Bounding an observable with 2-RDM conditions: one C–C π bond and two C–H σ bonds of acrylamide with its H6–C1–C2–C3 dihedral at 50°

Acrylamide (C₃H₅NO, SMILES C=CC(N)=O, with its heavy atoms numbered from the left), turned about its C1–C2 bond so that the dihedral H6–C1–C2–C3 is 50° (from 0°). Bond lengths in Å: C1–C2 1.32; C1–H6, C1–H7 1.08. We keep 6 electrons in 6 localized RHF/6-31G orbitals, and freeze the other 32. Filled in the mean field: 1 = σ(C1–H7), 2 = σ(C1–H6), 3 = π(C1–C2). Empty: 4 = π*(C1–C2), 5 = σ*(C1–H7), 6 = σ*(C1–H6).

H = Σ h_pq E_pq + ½ Σ (pq|rs)(E_pq E_rs − δ_qr E_ps), where E_pq = a_p†a_q + b_p†b_q, and a and b annihilate up and down electrons. Our bounds are for this finite model, defined by these rounded integrals, with h_pq = h_qp, (pq|rs) = (qp|rs) = (rs|pq) and all others zero. Repulsion integrals under 10 were replaced by their mean field. All energies are in millihartree.
h11 = −2889, h22 = −2886, h33 = −2226, h44 = −2154, h55 = −1987, h66 = −1978, h12 = −141, h13 = −39, h14 = −12, h15 = −308, h16 = −48, h23 = 42, h24 = 12, h25 = −47, h26 = −306, h34 = −373, h45 = 74, h46 = −74, h56 = −17
(11|11) = 692, (11|22) = 410, (11|33) = 352, (11|44) = 413, (11|55) = 645, (11|66) = 411, (22|22) = 693, (22|33) = 355, (22|44) = 414, (22|55) = 414, (22|66) = 644, (33|33) = 438, (33|44) = 454, (33|55) = 348, (33|66) = 349, (44|44) = 502, (44|55) = 407, (44|66) = 406, (55|55) = 650, (55|66) = 415, (66|66) = 648
(12|12) = 17, (13|13) = 16, (14|14) = 28, (15|15) = 160, (16|16) = 21, (23|23) = 16, (24|24) = 28, (25|25) = 21, (26|26) = 160, (34|34) = 133, (35|35) = 10, (36|36) = 10, (45|45) = 19, (46|46) = 19, (56|56) = 20
(11|12) = 17, (11|14) = 12, (11|25) = 29, (11|26) = 100, (11|34) = 109, (22|12) = 18, (22|15) = 100, (22|16) = 29, (22|24) = −12, (22|34) = 108, (33|15) = 68, (33|26) = 66, (33|34) = −20, (33|56) = −18, (44|15) = 92, (44|26) = 91, (44|34) = 14, (44|56) = −15, (55|12) = 11, (55|14) = 10, (55|15) = −14, (55|25) = 22, (55|26) = 103, (55|34) = 104, (66|12) = 11, (66|15) = 102, (66|16) = 23, (66|26) = −17, (66|34) = 103
(12|15) = 11, (12|16) = 16, (12|25) = 16, (12|26) = 11, (12|34) = 12, (12|56) = 14, (13|14) = 20, (13|24) = 10, (13|35) = 11, (13|45) = 15, (14|23) = 10, (14|24) = 15, (14|35) = 14, (14|45) = 21, (14|46) = 11, (15|26) = 40, (15|34) = 35, (16|25) = 13, (16|56) = 17, (23|24) = 20, (23|36) = 11, (23|46) = 15, (24|36) = 14, (24|45) = 11, (24|46) = 20, (25|56) = 17, (26|34) = 36, (35|45) = 13, (36|46) = 13

We want two-sided bounds on A = E32, the one-electron density matrix element between σ(C1–H6) and π(C1–C2), in the lowest singlet. Which conditions matter for it? The variational 2-RDM (two-electron reduced density matrix) lower bound, or bootstrap, is a semidefinite program. Its unknowns are the one- and two-body moments (expectation values), and it minimizes ⟨H⟩ under conditions that the true state meets. The moments that it finds, the minimizer, need not be those of any state. They can be taken real, and averaged over spin rotations. We start with the sum rules ⟨N⟩ = 6, ⟨E_pq N⟩ = 6⟨E_pq⟩ and ⟨S²⟩ = 0, and with ⟨O†O⟩ ≥ 0 for every O that removes two electrons (the P condition), adds two (Q) or moves one (G). To bound A, we minimize ⟨A⟩ or ⟨−A⟩ instead, with the ceiling ⟨H⟩ ≤ −9874.47, which is just above the energy of the trial state. At each step we try further conditions, going on to larger ones, up to a limit, if none gains much. We shortlist them by their results, and from that list keep the cheapest that narrows the range at least half as much as the best. Tables also give the gain in the energy bound.

For orbital 1, say, α1 = a1†a1, β1 = b1†b1, α1′ = 1 − α1, n1 = E11, m1 = 2 − n1, and z1 and d1 project on zero and double occupation. A configuration lists the number of electrons in each orbital. We compare with a trial state, here the lowest singlet eigenvector, at −9874.482. Its main configurations, with their weights rounded down, are 222000 93.3%, 220200 4.0%, 202002 0.76%, 022020 0.75%, 211101 0.22%, 121110 0.21%. Numbers are computed in floating point unless they are called proved. Proved bounds are rounded outwards. Unproved energies and gains can be off by 1 in their last digit, as we round them so that they add up. Working uses the printed numbers, an expectation value given without working uses the unrounded moments, and a 0 may be a small number rounded.

The trial state has ⟨A⟩ = −0.0107. Adding λA to H, made Hermitian, would change its energy by λ⟨A⟩ − ½χλ² to second order, with χ = 0.0782 per hartree. So actual states with a small extra energy g can shift ⟨A⟩ by about √(2χg). P, Q and G bound the energy by −9880.079, which is g = 5.609 below the ceiling, and that suggests a range of ±0.0296. Diagonalizing H + λA for all λ shows that actual singlet states within that g shift it by −0.0347 and +0.0285 at most.

Step 1. The range is −0.0467 to 0.0170, a width of 0.0637. We always look at the end that is further from the trial state's value. Here that is the lower end, the minimizer of ⟨A⟩. We show a few of the moments, rounded, in units of 10⁻⁴. We mostly pick ones that differ a lot from the trial state's, or that A or a test below depends on.
moment | meaning | trial state | minimizer
m3 | holes in π(C1–C2) | 921 | 1426
n4 | electrons in π*(C1–C2) | 932 | 1526
z1 | σ(C1–H7) empty | 84 | 113
m3n6 | holes in π(C1–C2) times electrons in σ*(C1–H6) | 54 | 198
E32 | an electron from σ(C1–H6) to π(C1–C2) | −107 | −467
E43² | a pair from π(C1–C2) to π*(C1–C2) | −3981 | −4683
E42E43 | electrons from σ(C1–H6) to π*(C1–C2) and from π(C1–C2) to π*(C1–C2) | −330 | −1199
Against the trial state, the minimizer changes the terms of H that move no electrons by +32.51. Among the others, it saves most on moving a pair from π(C1–C2) to π*(C1–C2) (−9.34), then a pair from σ(C1–H7) to σ*(C1–H7) (−3.26), then a pair from σ(C1–H6) to σ*(C1–H6) (−3.20).
With K = n4 + n5 + n6 electrons excited, ⟨K(K − 1)⟩/⟨K⟩ would be 1 for double excitations alone. It is 1.06 in the trial state and 1.28 in the minimizer, whose excitations come in larger bunches.

In the first two steps we search separately for broken equations ⟨[H, E_pq]⟩ = 0, and may reserve a numbered test for one of them, even if other kinds of test promise more. To find the other numbered tests, we scan thousands of simple inequalities at the minimizer, and pick a few that it breaks, favouring short ones with a large estimated gain.

(1) An eigenstate's energy doesn't change to first order when σ(C1–H6) is rotated into π(C1–C2), so ⟨[H, E32]⟩ = 0. We write out the commutator's largest terms, with the moments as plain numbers, and add the others last.
⟨[H, E32]⟩ = ⟨290 E32 + 105 E42E43 + 42 m3 + 105 E42E34 − 295 E32n6 + 40 E32n4 − 50 E43E63 + …⟩ = 290(−0.0467) + 105(−0.1199) + 42(0.1426) + 105(0.039) − 295(−0.0119) + 40(−0.0781) − 50(−0.0548) + (−1.22) ≈ −14.14, which is impossible.

(2) X = α2′ + α3′ − α6 takes integer values, so X(X − 1) ≥ 0.
⟨½X(X − 1)⟩ = ⟨α6 + α2′α3′ − α2′α6 − α3′α6⟩ = 144 + 21 − 125 − 49 = −9, which is impossible. The trial state gives 2.2.

Erdahl's T2 condition is ⟨O†O + OO†⟩ ≥ 0 for any sum O of products of a creator followed by two annihilators. The three-body terms cancel.
(3) This tests the amplitude for moving two electrons from σ(C1–H7) and π*(C1–C2) to π(C1–C2) and σ*(C1–H7) with the T2 operators u = b1†a1a5, v = b3†a1a4 and w = b1†a3a5, writing (u,v) for ⟨u†v + vu†⟩.
(u,u) = ⟨α1β1′α5 + α1′β1α5′⟩ = ⟨α1′ − α1′β1′ − α1′α5 + β1′α5⟩ = 128 − 113 − 115 + 112 = 12
(v,v) = ⟨α1β3′α4 + α1′β3α4′⟩ = ⟨α1′ − α1′β3′ − α1′α4 + β3′α4⟩ = 128 − 49 − 51 + 682 = 710
(w,w) = ⟨β1′α3α5 + β1α3′α5′⟩ = ⟨α3′ − β1′α3′ + β1′α5 − α3′α5⟩ = 713 − 49 + 112 − 35 = 741
(u,v) = ⟨−a5†b3†b1a4⟩ = 118
(u,w) = ⟨−a3†a1 + a3†a1β1′ + a3†a1α5⟩ = −94 + 14 + 12 = −68
(v,w) = 0
For O = 12u − 2v + w, (O,O) = 144(12) + 4(710) + 741 − 48(118) + 24(−68) − 4(0) = −1987, which is impossible. The trial state gives 787.

Braces limit O to some orbitals. Three sets in braces give the orbitals for each of O's three factors. Doublet or quartet limits O to that spin. We can ask that a few orbitals have a positive reduced density matrix, with only the electron numbers and spins that the other orbitals can complete. Its higher moments are new unknowns, shared with any other condition on those orbitals. The Brillouin conditions are ⟨[H, E_pq]⟩ = 0, which holds in any eigenstate.
A condition's cost is its number of Lagrange multipliers: one for an equation or inequality, and r(r + 1)/2 for each spin block with r rows, which makes 2034 for P, Q and G.
To search for good orbitals for a type of condition, we estimate the gains of many choices for the end that we look at, solve with up to three of the most promising, and list the best for that end. Other candidates may just take the orbitals of a numbered test. In all we solve with 18 conditions, and list 10.
condition | cost | energy gain | least ⟨A⟩ | greatest ⟨A⟩ | width
(2) alone | 1 | 0.001 | −0.0464 | 0.0169 | 0.0633
(1) alone | 1 | 0.000 | −0.0407 | 0.0120 | 0.0527
(3) with any coefficients | 6 | 0.264 | −0.0455 | 0.0164 | 0.0619
Brillouin conditions | 15 | 0.000 | −0.0368 | 0.0099 | 0.0467
T2 on {1,2} | 39 | 0.000 | −0.0467 | 0.0170 | 0.0637
quartet T2 on {1,2,3} | 45 | 0.204 | −0.0456 | 0.0165 | 0.0621
doublet T2 on {1,2,3}†{1}{4,5} | 78 | 0.083 | −0.0462 | 0.0166 | 0.0628
density matrix of {2,3,6} | 105 | 0.184 | −0.0458 | 0.0165 | 0.0623
T2 on {1,3}†{1,3}{4,5} | 172 | 0.372 | −0.0449 | 0.0158 | 0.0607
T2 on {1,3,4}†{1,4}{1,5} | 276 | 0.658 | −0.0447 | 0.0152 | 0.0599
The Brillouin conditions close 0% of the energy gap, but 27% of the range. We keep (1) alone.

Step 2. We look at the lower end, the minimizer of ⟨A⟩.
moment | meaning | trial state | minimizer
n4 | electrons in π*(C1–C2) | 932 | 1489
z1 | σ(C1–H7) empty | 84 | 114
E32 | an electron from σ(C1–H6) to π(C1–C2) | −107 | −407
E64 | an electron from π*(C1–C2) to σ*(C1–H6) | 106 | 352
E43² | a pair from π(C1–C2) to π*(C1–C2) | −3981 | −4736
⟨K(K − 1)⟩/⟨K⟩ is 1.28, against 1.06 in the trial state.

(4) An eigenstate's energy doesn't change to first order when σ*(C1–H6) is rotated into π*(C1–C2), so ⟨[H, E46]⟩ = 0.
⟨[H, E46]⟩ = ⟨−420 E64 + 74 n4 + 123 E43E63 − 105 E64m3 − 50 E42E43 + 230 E64m2 + 123 E63E34 + …⟩ = −420(0.0352) + 74(0.1489) + 123(−0.0752) − 105(0.051) − 50(−0.0873) + 230(0.0161) + 123(0.0269) + (−4.65) ≈ −11.64, which is impossible.

(5) This tests the amplitude for moving two electrons from σ(C1–H7) and π*(C1–C2) to π(C1–C2) and σ*(C1–H7) with the T2 operators u = b1†a1a5, v = b3†a1a5 and w = b3†a1a4.
(u,u) = ⟨α1β1′α5 + α1′β1α5′⟩ = ⟨α1′ − α1′β1′ − α1′α5 + β1′α5⟩ = 130 − 114 − 116 + 113 = 13
(v,v) = ⟨α1β3′α5 + α1′β3α5′⟩ = ⟨α1′ − α1′β3′ − α1′α5 + β3′α5⟩ = 130 − 49 − 116 + 31 = −4, which is already impossible
(w,w) = ⟨α1β3′α4 + α1′β3α4′⟩ = ⟨α1′ − α1′β3′ − α1′α4 + β3′α4⟩ = 130 − 49 − 51 + 686 = 716
(u,v) = ⟨b3†b1α1′ − b3†b1α5⟩ = 15 − 14 = 1
(u,w) = ⟨−a5†b3†b1a4⟩ = 119
(v,w) = ⟨−a5†a4α1′ + a5†a4β3′⟩ = −(−18) + (−68) = −50
For O = 5u − 4v − w, (O,O) = 25(13) + 16(−4) + 716 − 40(1) − 10(119) + 8(−50) = −653, which is impossible. The trial state gives 137.

T1 is like T2, but for products of three annihilators. A triangle inequality says that the probabilities of an occupation pattern on three spin orbitals and of its opposite have a nonnegative sum. The stability condition is ⟨[O†, [H, O]]⟩ ≥ 0 for every combination O of the E_pq, which keeps N and S and so can't lower the energy.
We solve with 14 conditions, and list 8.
condition | cost | energy gain | least ⟨A⟩ | greatest ⟨A⟩ | width
(5) alone | 1 | 0.101 | −0.0398 | 0.0118 | 0.0516
(4) alone | 1 | 0.000 | −0.0371 | 0.0100 | 0.0471
Brillouin conditions | 15 | 0.000 | −0.0368 | 0.0099 | 0.0467
density matrix of {1,2,5} | 105 | 0.310 | −0.0396 | 0.0113 | 0.0509
doublet T2 on {1,5}†{1,4,5}{3,4,5} | 406 | 0.734 | −0.0393 | 0.0106 | 0.0499
T1 on {1,2,3}{1,2,3}{4,5,6} | 423 | 2.918 | −0.0335 | 0.0061 | 0.0396
all triangle inequalities | 440 | 0.002 | −0.0404 | 0.0118 | 0.0522
stability condition | 666 | 0.000 | −0.0407 | 0.0120 | 0.0527
The Brillouin conditions close 0% of the energy gap, and 11% of the range. We keep T1 on {1,2,3}{1,2,3}{4,5,6}.

Step 3. We look at the lower end, the minimizer of ⟨A⟩.
moment | meaning | trial state | minimizer
m3 | holes in π(C1–C2) | 921 | 1302
n4 | electrons in π*(C1–C2) | 932 | 1342
m2n4 | holes in σ(C1–H6) times electrons in π*(C1–C2) | 67 | 248
E32 | an electron from σ(C1–H6) to π(C1–C2) | −107 | −335
E43² | a pair from π(C1–C2) to π*(C1–C2) | −3981 | −4514
⟨K(K − 1)⟩/⟨K⟩ is 1.26, against 1.06 in the trial state.

(6) This tests the amplitude for moving two electrons from σ(C1–H7) and π(C1–C2) to σ(C1–H6) and σ*(C1–H6) with the T1 operators u = a2a4a6, v = a1a3a4 and w = a3a4a6.
(u,u) = ⟨α2α4α6 + α2′α4′α6′⟩ = ⟨α2′ − α2′α4 − α2′α6 + α4α6⟩ = 158 − 62 − 121 + 27 = 2
(v,v) = ⟨α1α3α4 + α1′α3′α4′⟩ = ⟨α4 + α1′α3′ − α1′α4 − α3′α4⟩ = 671 + 22 − 43 − 617 = 33
(w,w) = ⟨α3α4α6 + α3′α4′α6′⟩ = ⟨α3′ − α3′α4 − α3′α6 + α4α6⟩ = 651 − 617 − 46 + 27 = 15
(u,v) = ⟨−a2†a6†a3a1⟩ = −13
(u,w) = ⟨−a3†a2 + a3†a2α4 + a3†a2α6⟩ = −(−168) + (−126) + (−37) = 5
(v,w) = ⟨−a6†a1α3′ + a6†a1α4⟩ = −36 + 42 = 6
For O = 3u + v − w, (O,O) = 9(2) + 33 + 15 + 6(−13) − 6(5) − 2(6) = −54, which is impossible. The trial state gives 28.7.

We solve with 20 conditions, and list 10. From a long list like this one we also drop some at random, but never the best of all for that end.
condition | cost | energy gain | least ⟨A⟩ | greatest ⟨A⟩ | width
(6) alone | 1 | 0.006 | −0.0335 | 0.0061 | 0.0396
Brillouin conditions | 15 | 0.015 | −0.0309 | 0.0046 | 0.0355
quartet T2 on {2,3,6} | 45 | 0.001 | −0.0334 | 0.0061 | 0.0395
T1 on {4}{3,6}{1,2,3} | 81 | 0.018 | −0.0334 | 0.0061 | 0.0395
T1 on {4,6}{2,3,4}{2,3,6} | 181 | 0.245 | −0.0317 | 0.0053 | 0.0370
density matrices of {1,4,6}, {2,3,6} and {3,4,6} | 315 | 0.133 | −0.0323 | 0.0057 | 0.0380
density matrices of {1,4,6}, {2,3,6}, {2,4,6} and {3,4,6} | 420 | 0.209 | −0.0319 | 0.0056 | 0.0375
T1 on {1,2,3,4,6} | 875 | 0.756 | −0.0282 | 0.0034 | 0.0316
quartet T2 on {2,3,4,5,6}†{1,3,4,6}{2,3,4,6} | 1275 | 0.762 | −0.0282 | 0.0033 | 0.0315
T1 on {1,4,6}{2,3,4,5}{2,3,4,5,6} | 1786 | 1.143 | −0.0260 | 0.0020 | 0.0280
We keep T1 on {1,2,3,4,6}.

Step 4. We look at the lower end, the minimizer of ⟨A⟩. The unit is now 10⁻⁵.
moment | meaning | trial state | minimizer
d5 | σ*(C1–H7) doubly occupied | 817 | 954
m3 | holes in π(C1–C2) | 9206 | 11946
n4 | electrons in π*(C1–C2) | 9324 | 12311
E32 | an electron from σ(C1–H6) to π(C1–C2) | −1068 | −2820
E43² | a pair from π(C1–C2) to π*(C1–C2) | −39815 | −43611
⟨K(K − 1)⟩/⟨K⟩ is 1.22, against 1.06 in the trial state.

(7) This tests the amplitude for moving two electrons from σ(C1–H7) and π*(C1–C2) to π(C1–C2) and σ*(C1–H7) with the T2 operators u = b5†a1a5, v = b4†a3a5 and w = b5†a1a4.
(u,u) = ⟨α1α5β5′ + α1′α5′β5⟩ = ⟨α5 − α1′α5 + α1′β5 − α5β5⟩ = 1146 − 1024 + 973 − 954 = 141
(v,v) = ⟨α3β4′α5 + α3′β4α5′⟩ = ⟨α5 + α3′β4 − α3′α5 − β4α5⟩ = 1146 + 5637 − 277 − 374 = 6132
(w,w) = ⟨α1α4β5′ + α1′α4′β5⟩ = ⟨α4 − α1′α4 + α1′β5 − α4β5⟩ = 6156 − 385 + 973 − 374 = 6370
(u,v) = ⟨−a3†b5†b4a1⟩ = 976
(u,w) = ⟨a5†a4 − a5†a4α1′ − a5†a4β5⟩ = −836 − (−202) − (−149) = −485
(v,w) = 0
For O = 12u − 2v + w, (O,O) = 144(141) + 4(6132) + 6370 − 48(976) + 24(−485) − 4(0) = −7286, which is impossible. The trial state gives 7102.

We solve with 15 conditions, and list 8.
condition | cost | energy gain | least ⟨A⟩ | greatest ⟨A⟩ | width
Brillouin conditions | 15 | 0.005 | −0.0262 | 0.0022 | 0.0284
density matrix of {1,3,4,5} | 860 | 0.554 | −0.0249 | 0.0012 | 0.0261
T1 on {1,2,3,4,5} | 875 | 0.489 | −0.0253 | 0.0017 | 0.0270
T1 on {1,5}{1,4,5,6}{2,3,4,5,6} | 1008 | 0.594 | −0.0246 | 0.0012 | 0.0258
T2 on {1,4,5}†{1,4,5}{3,4,5} | 1074 | 0.287 | −0.0264 | 0.0025 | 0.0289
quartet T2 on {1,2,4,5,6}†{1,4,5,6}{3,4,5,6} | 1275 | 0.474 | −0.0254 | 0.0015 | 0.0269
T2 on {1,2,3,4,5}†{1,5}{1,3,4,5} | 2155 | 0.455 | −0.0254 | 0.0016 | 0.0270
all of T1 | 2695 | 1.129 | −0.0206 | −0.0014 | 0.0192
We keep all of T1.

T2′ extends T2 by letting each of its two squares add its own single annihilators, on any of the same orbitals, to O.
For comparison, we add whole conditions to P, Q and G in place of ours.
condition | cost | energy gap | width | width with the Brillouin conditions too
all of T1 | 2695 | 0.794 | 0.0230 | 0.0171
all of T2′ | 30201 | 0.058 | 0.0066 | 0.0048

For the conditions that we kept, the Lagrange multipliers write A and −A as constants plus terms with nonnegative expectation values (sum-of-squares certificates, too long to print). Rounding them and the trial state, checking in exact arithmetic and rounding the result outwards proves −0.0207 ≤ ⟨A⟩ ≤ −0.0014.